Building the Kantorovich potential of four electrons on 13 sites of a square lattice

A finite lattice model has four electrons, at most two per site. The sites are A (2,0), B (2,1), C (3,1), D (4,1), E (1,2), F (2,2), G (3,2), H (4,2), J (0,3), K (1,3), L (3,3), M (4,3), P (3,4):

      A
      B C D
    E F G H
  J K   L M
        P

The Coulomb pair energy 60/r is rounded to w = 60, 42, 30, 27, 21, 20, 19, 17, 15, 15, 13 at squared distances r² = 1, 2, 4, 5, 8, 9, 10, 13, 16, 17, 20. A pair on one site has w = 90. The mean occupations are ρ = A 0.2, B 0.2, C 0.2, D 0.2, E 0.8, F 0.4, G 0.2, H 0.2, J 0.6, K 0.4, L 0.2, M 0.2, P 0.2. A plan is a mixture of configurations (lists of occupied sites) with these means, and V is the least mean repulsion of any plan. No quantum state with these occupations has less.

The pair energies are
   A  B  C  D  E  F  G  H  J  K  L  M  P
A 90 60 42 27 27 30 27 21 17 19 19 17 15
B    90 60 30 42 60 42 27 21 27 27 21 19
C       90 60 27 42 60 42 17 21 30 27 20
D          90 19 27 42 60 13 17 27 30 19
E             90 60 30 20 42 60 27 19 21
F                90 60 30 27 42 42 27 27
G                   90 60 19 27 60 42 30
H                      90 15 19 42 60 27
J                         90 60 20 15 19
K                            90 30 20 27
L                               90 60 60
M                                  90 42
P                                     90

Given any potential u on the sites, call a configuration's repulsion minus its sum of u its net energy. If c is the lowest of the 1651 net energies, averaging gives V ≥ c + Σ u_i ρ_i. Start from the Hartree potential Σ_j w_ij ρ_j, rounded: u = A 115, B 156, C 143, D 118, E 192, F 186, G 161, H 130, J 154, K 178, L 145, M 121, P 114. The lowest is CEJL, with c = 163 − 143 − 192 − 154 − 145 = −471, so V ≥ −471 + 632.2 = 161.2.

If every lowest configuration has at most k electrons in a set S, but ρ(S) > k, raising u on S by δ gains δ(ρ(S) − k), until a fuller configuration ties. Each step scans many sets for an S with a large gain. It lists the configurations that are lowest, then one that ties with them soonest and its present net energy.
1. S = DKP has ρ = 0.8 but gets none from CEJL. CEKL has 1 there, at 195 − 143 − 192 − 178 − 145 = −463, so δ = 8. Now u = (115, 156, 143, 126, 192, 186, 161, 130, 154, 186, 145, 121, 122), c = −471, V ≥ 167.6.
2. S = AMP has ρ = 0.6 but gets none from CEJL, CEKL. CEKM has 1 there, at 174 − 143 − 192 − 186 − 121 = −468, so δ = 3. Now u = (118, 156, 143, 126, 192, 186, 161, 130, 154, 186, 145, 124, 125), c = −471, V ≥ 169.4.
3. S = ABCDFGHLMP has ρ = 2.2 but gets 2 from CEJL, CEKL, CEKM, EGJP. DFKP has 3 there, at 159 − 126 − 186 − 186 − 125 = −464, so δ = 7. Now u = (125, 163, 150, 133, 192, 193, 168, 137, 154, 186, 152, 131, 132), c = −485, V ≥ 170.8.
4. S = ABFGHLM has ρ = 1.6 but gets 1 from CEJL, CEKL, CEKM, DFKP, EGJP. BEHK has 2 there, at 195 − 163 − 192 − 137 − 186 = −483, so δ = 2. Now u = (127, 165, 150, 133, 192, 195, 170, 139, 154, 186, 154, 133, 132), c = −487, V ≥ 172.
5. S = AEF has ρ = 1.4 but gets 1 from BEHK, BEKM, CEJL, CEKL, CEKM, DFKP, EGJP. AFHK has 2 there, at 161 − 127 − 195 − 139 − 186 = −486, so δ = 1. Now u = (128, 165, 150, 133, 193, 196, 170, 139, 154, 186, 154, 133, 132), c = −488, V ≥ 172.4.

The lowest configurations can now be mixed into ρ, and such a plan attains the bound:
probability | configuration | repulsion | sum of u
0.2 | AFKM | 30 + 19 + 17 + 42 + 27 + 20 = 155 | 643
0.2 | BEHK | 42 + 27 + 27 + 20 + 60 + 19 = 195 | 683
0.2 | CEJL | 27 + 17 + 30 + 42 + 27 + 20 = 163 | 651
0.2 | DEFJ | 19 + 27 + 13 + 60 + 42 + 27 = 188 | 676
0.2 | EGJP | 30 + 42 + 21 + 19 + 30 + 19 = 161 | 649
Hence V = 0.2·155 + 0.2·195 + 0.2·163 + 0.2·188 + 0.2·161 = 172.4, which is 143.52 below the mean field, ½Σ_ij w_ij ρ_i ρ_j = 315.92. Relative to that 143.52, the gap was 7.8% initially, 3.3% after step 1, 1.1% after step 3 and 0.28% after step 4.

A state with this density exceeds V by its mean net energy above c. The next configurations are AEGK (1 above), BEJL (1 above), DEGK (1 above), BEGJ (2 above), BEGK (2 above) and CFKM (2 above), which ties with four others. So any state with this density, quantum or classical, whose repulsion is at most 172.5 has at least 90% of its probability on the eleven lowest ones.